Is there a gap in a four-state chain with the moves 01 ↔ 10 and 12 ↔ 30?

Each site of an infinite chain has the states |0⟩, |1⟩, |2⟩, |3⟩, and H = Σhᵢ, where hᵢ acts on 2 consecutive sites as P₁ + 3P₂ + P₃, with orthogonal projectors on
P₁: 3|01⟩ + 2|10⟩
P₂: 2|12⟩ − 3|30⟩
P₃: |11⟩
Bound Δ, the infimum of the positive spectrum over all finite defects and domain walls between zero-energy states.

All bounds are rounded outwards (lower ones down, upper ones up). The percentage width comes from the printed bounds, as does the percentage after “at least”, which is rounded down.

The moves conserve the counts N(1) − N(2) and N(1) + N(3). Up to period 3, the repeating patterns on which no term acts are 0, 2, 3, 02, 13, 23, 002, 022, 032, 132, 133, 223 and 233.

Upper bounds. H maps a finite defect in such patterns only to other shapes and positions of it, and any positive level among these is at least Δ (z is the Bloch phase per step, tried at ±1). A search of hundreds of defects for low levels gave these examples:
- …333 000… and …333 12 000… form a closed class, which stays in place. On it 13H = [[27,−18], [−18,12]]. Here there is 1 zero mode, and the next level is 3.
- …222 13 000… and …222 112 000… form a closed class, which stays in place. On it 13H = [[27,−18], [−18,25]]. Here the lowest level is (26 − 5√13)/13 ≤ 0.6133.
- …000 1 000… only hops, in steps of 1. On it 13H = 13 + 6z + 6z⁻¹. At z = −1 this is 1/13.

On 3 sites, h₁+h₂ splits the strings on which it acts into connected classes:
001 010 100: [[9,6,0], [6,13,6], [0,6,4]]/13, eigenvalues 0, 7/13, 19/13
011 101 110: [[22,6,0], [6,13,6], [0,6,17]]/13, eigenvalues 7/13, 19/13, 2
012 030 102: [[21,−18,6], [−18,27,0], [6,0,4]]/13, characteristic polynomial x(169x² − 676x + 399), eigenvalues 0, (26 − √277)/13, (26 + √277)/13
013 103 (and 1 more with this spectrum): [[9,6], [6,4]]/13, eigenvalues 0, 1
111: 2
112 130: [[25,−18], [−18,27]]/13, characteristic polynomial 13x² − 52x + 27, eigenvalues (26 − 5√13)/13, (26 + 5√13)/13
113 (and 2 more with this spectrum): 1
120 300 (and 4 more with this spectrum): [[12,−18], [−18,27]]/13, eigenvalues 0, 3
121 301 310: [[12,−18,0], [−18,36,6], [0,6,4]]/13, characteristic polynomial x(169x² − 676x + 264), eigenvalues 0, (26 − 2√103)/13, (26 + 2√103)/13

Lower bounds. Let εₘ be the least nonzero level of m consecutive terms with open ends. Terms more than 1 apart commute, so their products are ≥ 0, and ‖h‖ ≤ 3. Squaring the block and adding its translates, as Knabe did, then gives Δ ≥ (mεₘ − 3)/(m − 1), which no length below makes positive. More flexibly, a semidefinite program makes Σᵢⱼhᵢhⱼ/(m − |i − j|) − γΣhᵢ/m + Y⊗1 − 1⊗Y ≥ 0 on the block, where Y acts on the excited states of m − 1 terms, within each class of strings that they connect. Over all translates Y cancels and only distant products are missing, so H² ≥ γH and Δ ≥ γ.
m | largest matrix | εₘ ≥ | in the class of | unknowns in Y | γ | seconds
2 | 3 | 0.4386 | 121 | 3 | fails (≈ −0.23) | 0.02
3 | 6 | 0.1667 | 1121 | 29 | 0.0646 | 0.2
4 | 10 | 0.1408 | 01121 | 203 | 0.0759 | 1
5 | 20 | 0.1225 | 001121 | 1249 | 0.076835 | 6

What mattered at m = 5. Each version of that inequality is limited by a worst block state (uncertified), whose products at distance 0, 1, … add up to about the best γ, in units of its energy. With Y = 0 it has 3, 12, 32, 20, 33% of its energy on successive terms, whereas Y forces equal shares.
version | % of its energy in the leading parts of h | products by distance | γ
Y = 0 | P₁: 67, P₂: 20, P₃: 13 | 1.406, −1.593, 0.002, 0.001, 0.0001 | none
no products beyond distance 1 | P₁: 73, P₂: 25, P₃: 2 | 1.504, −1.519 | none
full | P₁: 99, P₂: 1 | 1.0182, −0.9414, ≈0, ≈0, ≈0 | 0.076835

So 0.076835 ≤ Δ ≤ 1/13, a width of 0.11% of the upper bound. The level ε₅ exceeds Δ by at least 59%.